A lower bound worked in full for HSF⁺ with S–H at 2.8 Å, (3e, 3o)

The model geometry is Cs, with these bond lengths in Å: S–F 1.55; S–H 1.38. Angle: H–S–F 97°. From there S–H is set to 2.8 Å, the pieces moving rigidly. H is the Coulomb Hamiltonian of 3 electrons in the 3 natural orbitals of a ²A″ CASSCF/cc-pVDZ solution, with 11 inner orbitals (9 a′, 2 a″) kept full.

Orbitals (Cs labels; main atomic weights):
1 (a′): σ(S–H); S 3p 56%, H 1s 41%
2 (a″): S 3pπ
3 (a′): σ*(S–H); H 1s 58%, S 3p 37%

With E_pq = Σ_σ a†_pσ a_qσ, and leaving out the constant energy of the nuclei and inner orbitals, H = Σ h_pq E_pq + ½ Σ (pq|rs)(E_pq E_rs − δ_qr E_ps). The integrals below, rounded to whole millihartrees (mEh), define this finite model, whose lower bounds say nothing about the continuum. Those not related to them by permutation symmetry are zero.
h₁₁ = −1315, h₂₂ = −1433, h₃₃ = −1209, h₁₃ = −184
(11|11) = 371, (22|22) = 501, (33|33) = 405, (11|22) = 328, (11|33) = 380, (22|33) = 306
(12|12) = 15, (13|13) = 180, (23|23) = 13
(11|13) = −7, (12|23) = 13, (13|22) = 132, (13|33) = −51

Enclose its lowest doublet energy E by a trial state and a certificate short enough to check.

Energy bounds are rounded outwards (lower ones down, upper ones up), and floors on eigenvalues and the certificate's constant are rounded down. Gaps come from the printed energies.

The determinant Φ with occupations |210⟩ has E₀ = 2h₁₁ + h₂₂ + (11|11) + 2(11|22) − (12|12) = −3051. These orthogonal functions have its spin:
E₃₁²Φ/2, with coupling to Φ (13|13) = 180, lies −2h₁₁ + 2h₃₃ − (11|11) + (33|33) − 2(11|22) + 2(22|33) + (12|12) − (23|23) = 204 above it
E₂₁E₃₂Φ, with squared norm 2 and coupling to Φ −h₁₃ − (11|13) + 2(12|23) − (13|22) = 85
On Φ and these, H − E₀ has the lower triangle [0; 180, 204; 85, 90, 53]. The coefficients 1, −0.54, −0.14 give E ≤ −3051 − 144.0668/1.3308 ≤ −3159.25. Full CI, which is numerically exact, gives E ≤ −3164.452, so the correlation energy E₀ − E is 113.452 mEh.

On 3 electrons, H is a sum over pairs of K = (h + h′)/2 + v, where h and h′ act on the pair's two electrons and v is their repulsion. A doublet has on average 1.5 singlet and 1.5 triplet pairs. Each costs at least K's lowest eigenvalue for its spin (the D condition). The normalized pair 11 has 2×(−1315)/2 + 371 = −944.0, and 12 has (−1315 − 1433)/2 + 328 ± 15. Here are K's blocks, as rounded lower triangles, each with a floor on its eigenvalues that was proved by exact elimination.
Singlet 11, 13, 22, 33: [−944.0; −140.0, −702.0; 15.0, 18.4, −932.0; 180.0, −202.2, 13.0, −804.0] ≥ −1067.4
Singlet 12, 23: [−1031.0; 53.0, −1002.0] ≥ −1071.5
Triplet 12, 23: [−1061.0; −27.0, −1028.0] ≥ −1076.2
Triplet 13: −1062.0
So E ≥ −1.5×1071.5 − 1.5×1076.2 ≥ −3221.6, a gap of 50% of the correlation energy.

Holes give the Q condition. The full shell has the Fock elements F₁₁ = −1315 + 371 + 2×328 − 15 + 2×380 − 180 = 277, F₂₂ = −1433 + 501 + 2×328 − 15 + 2×306 − 13 = 308, F₃₃ = −1209 + 405 + 2×380 − 180 + 2×306 − 13 = 375 and F₁₃ = 9, and the energy tr(h + F) = −2997. Its 3 holes have −F for h and the same repulsion, and form 1.5 singlet and 1.5 triplet pairs.
Singlet 11, 13, 22, 33: [94.0; −16.3, 234.0; 15.0, 18.4, 193.0; 180.0, −78.5, 13.0, 30.0] ≥ −127.9
Singlet 12, 23: [50.5; 140.5, −22.5] ≥ −131.2
Triplet 12, 23: [20.5; −114.5, −48.5] ≥ −133.6
Triplet 13: −126.0
So E ≥ −2997 − 1.5×131.2 − 1.5×133.6 = −3394.2, a gap of 203%.

Subtracting squares first does better. Let γ_pq = ⟨E_pq⟩ and Γ_pq,rs = Σ_στ ⟨a†_pσ a†_qτ a_sτ a_rσ⟩ = Γ_qp,sr = Γ_rs,pq in a real state, so that ⟨H⟩ = Σ h_pq γ_pq + ½ Σ (pr|qs) Γ_pq,rs. ‖B‖² is ⟨B†B⟩ summed over any spin components, and P†_pq = a†_p↑a†_q↓ + a†_q↑a†_p↓ (one term if p = q).
s₁ = ‖P†₁₁ + 0.58P†₃₃ − 0.44P†₁₃‖² = 1.7236 − 1.1936γ₁₁ − 0.53γ₃₃ + 1.3904γ₁₃ + 0.5Γ₁₁,₁₁ + 0.1936Γ₁₃,₁₃ + 0.1936Γ₁₃,₃₁ + 0.1682Γ₃₃,₃₃ − 0.88Γ₁₁,₁₃ + 0.58Γ₁₁,₃₃ − 0.5104Γ₁₃,₃₃
s₂ = ‖P†₁₂ + 0.67P†₂₃‖² = 2.8978 − γ₁₁ − 1.4489γ₂₂ − 0.4489γ₃₃ − 1.34γ₁₃ + Γ₁₂,₁₂ + Γ₁₂,₂₁ + 0.4489Γ₂₃,₂₃ + 0.4489Γ₂₃,₃₂ + 1.34Γ₁₂,₂₃ + 1.34Γ₁₂,₃₂

In ⟨H⟩ − 88.9s₁ − 11.3s₂, these coefficients change:
constant: −1.7236×88.9 − 2.8978×11.3 ≥ −185.98
γ₁₁: −1315 + 1.1936×88.9 + 11.3 ≈ −1197.59
γ₂₂: −1433 + 1.4489×11.3 ≈ −1416.63
γ₃₃: −1209 + 0.53×88.9 + 0.4489×11.3 ≈ −1156.81
γ₁₃: −368 − 1.3904×88.9 + 1.34×11.3 ≈ −476.46
Γ₁₁,₁₁: 185.5 − 0.5×88.9 = 141.05
Γ₁₂,₁₂: 328 − 11.3 = 316.7
Γ₁₂,₂₁: 15 − 11.3 = 3.7
Γ₁₃,₁₃: 380 − 0.1936×88.9 ≈ 362.79
Γ₁₃,₃₁: 180 − 0.1936×88.9 ≈ 162.79
Γ₂₃,₂₃: 306 − 0.4489×11.3 ≈ 300.93
Γ₂₃,₃₂: 13 − 0.4489×11.3 ≈ 7.93
Γ₃₃,₃₃: 202.5 − 0.1682×88.9 ≈ 187.55
Γ₁₁,₁₃: −14 + 0.88×88.9 ≈ 64.23
Γ₁₁,₃₃: 180 − 0.58×88.9 ≈ 128.44
Γ₁₂,₂₃: 26 − 1.34×11.3 ≈ 10.86
Γ₁₂,₃₂: 264 − 1.34×11.3 ≈ 248.86
Γ₁₃,₃₃: −102 + 0.5104×88.9 ≈ −56.63
Sharing each, unrounded, among its equal moments gives new integrals, and a new K.
Singlet 11, 13, 22, 33: [−915.49; −123.04, −651.62; 15.00, 18.38, −915.63; 128.44, −208.50, 13.00, −781.72] ≥ −993.90
Singlet 12, 23: [−986.71; 10.74, −977.86] ≥ −993.91
Triplet 12, 23: [−994.11; 0.12, −993.72] ≥ −994.15
Triplet 13: at least −977.20
So E ≥ −185.98 − 1.5×993.91 − 1.5×994.15 = −3168.07, a gap of 3.2%, and with the short trial state −3168.07 ≤ E ≤ −3159.25.

What each square buys, with the weights optimized afresh each time:
square | E ≥ with those up to it | E ≥ with all but it
s₁ | −3172.8 | −3221.4
s₂ | −3168.1 | −3172.8

A semidefinite program over all squares of aa, a†a† and a†a (DQG) certifies −3167.04 (a gap of 2.3%, in 0.04 s). Adding T1 and T2′, the sums of two squares of cubic operators whose three-electron terms cancel, gives −3164.453 (exact but for rounding).